Three electrons on a ring with a barrier

Three electrons (ħ = m = 1) move in the continuum on a ring of circumference 4, with −2 ≤ x ≤ 2, in the potential v(x) = 0.5χ[−0.5, 0.5], where χ is 1 on its interval and 0 elsewhere. They have the softened Coulomb repulsion w(r) = 1/√(r² + 0.25) along the chord r = (4/π)|sin(πΔx/4)|. E is the lowest doublet without flux. What does a flux Φ of half a quantum do?

Bounds, including those on w and one-electron levels, are rounded outwards (lower ones down, upper ones up). Tabulated gaps come from the printed numbers.

The lowest one-electron levels are:
Φ | orbital | free wavenumber | energy to first order in v | certified at least
0 | 1 | 0 | 0 + 0.125 | 0.103
0 | 2, 3 | ±(1/2)π | 1.234 + 0.125 ± 0.080 | 1.276, 1.449
0 | 4, 5 | ±π | 4.935 + 0.125 ± 0 | 5.057, 5.067
½ | 1, 2 | ±(1/4)π | 0.308 + 0.125 ± 0.113 | 0.320, 0.528
½ | 3, 4 | ±(3/4)π | 2.776 + 0.125 ± 0.038 | 2.860, 2.950
Dropping w gives E ≥ 2 × 0.103 + 1.276 = 1.482, and w ≥ w(4/π) ≥ 0.731 for each of three pairs raises that to 3.675.

A preliminary trial state gives E ≤ 4.59. Bazley's inequality w ≥ P[P(w + c)⁻¹P]⁻¹P − c holds for any projection P and shift c > 0. If P keeps the orbital products with energy under the cutoff 4.59 + 3c, all others stay at or above 4.59, and a finite matrix gives the bound. Projected singly, the pairs in the orbitals (1,1,2), even or odd under exchange, would trade means for harmonic means:
pair | number | ⟨w⟩ | 1/⟨1/(w + 1)⟩ − 1
(1,1) even | 1 | 1.151 | 1.080
(1,2) odd | 1.5 | 1.140 − 0.277 ≈ 0.863 | 0.848
(1,2) even | 0.5 | 1.140 + 0.277 ≈ 1.417 | 1.352
First order is about 1.482 + 1.151 + 1.5 × 0.863 + 0.5 × 1.417 ≈ 4.636. The cutoff 7.59 keeps 18 doublets and gives 4.576. The best trial state's main configurations in the first eight orbitals have these uncertified weights.
orbitals | energy | in that matrix's lowest state | in the best trial state
(1,1,2) | 2 × 0.103 + 1.276 = 1.482 | 0.9858 | 0.9845
(2,3,3) | 1.276 + 2 × 1.449 = 4.174 | 0.0072 | 0.0076
(1,2,3) | 0.103 + 1.276 + 1.449 = 2.828 | 0.0035 | 0.0038
(1,2,5) | 0.103 + 1.276 + 5.067 = 6.446 | 0.0018 | 0.0019
(1,3,4) | 0.103 + 1.449 + 5.057 = 6.609 | 0.0016 | 0.0017
all others | – | 0.0001 | 0.0005

Rayleigh–Ritz gives upper bounds, and gaps are relative to w's effect, 3.10.
c | cutoff | states | lower | upper | gap | time
1 | 7.59 | 18 | 4.576 | 4.590 | 0.45% | 20 ms
3 | 13.59 | 48 | 4.5840 | 4.5875 | 0.11% | 30 ms
7 | 25.59 | 128 | 4.58630 | 4.58657 | 0.0087% | 40 ms
15 | 49.59 | 338 | 4.586477 | 4.586505 | 0.00090% | 70 ms
30 | 94.59 | 930 | 4.5864923 | 4.5864985 | 0.00020% | 0.42 s
So 4.5864923 ≤ E ≤ 4.5864985. Even without w, the enclosures of the orbital energies would leave a gap of 5.2×10⁻⁶. The trial state has ⟨Σw⟩ ≈ 3.05 and largest natural occupations 1.980, 0.998, 0.018, 0.002.

The same method encloses the other states.
state | bound without w | main orbitals and weight | lower | upper | minus E
lowest quartet at Φ = 0 | 2.828 | (1,2,3), over 99% | 5.5932279 | 5.5932345 | [1.0067294, 1.0067422]
lowest doublet at Φ = ½ | 1.168 | (1,1,2), 99% | 4.2800448 | 4.2800502 | [−0.3064537, −0.3064421]
lowest quartet at Φ = ½ | 3.708 | (1,2,3), over 99% | 6.4708105 | 6.4708183 | [1.8843120, 1.8843260]
The flux lowers the ground state by between 0.3064421 and 0.3064537. The ground state is a doublet at both fluxes.

Other repulsions give:
w | ground state at Φ = 0 | at Φ = ½ | shift
0.1/√(r² + 0.25) | doublet [1.79960, 1.79962] | doublet [1.48498, 1.48500] | [−0.31464, −0.31460]
0.25/√(r² + 0.25) | doublet [2.26977, 2.26979] | doublet [1.95669, 1.95671] | [−0.31310, −0.31306]
0.5/√(r² + 0.25) | doublet [3.04807, 3.04808] | doublet [2.73742, 2.73744] | [−0.31066, −0.31063]
1.5/√(r² + 0.25) | doublet [6.10336, 6.10338] | doublet [5.80018, 5.80020] | [−0.30320, −0.30316]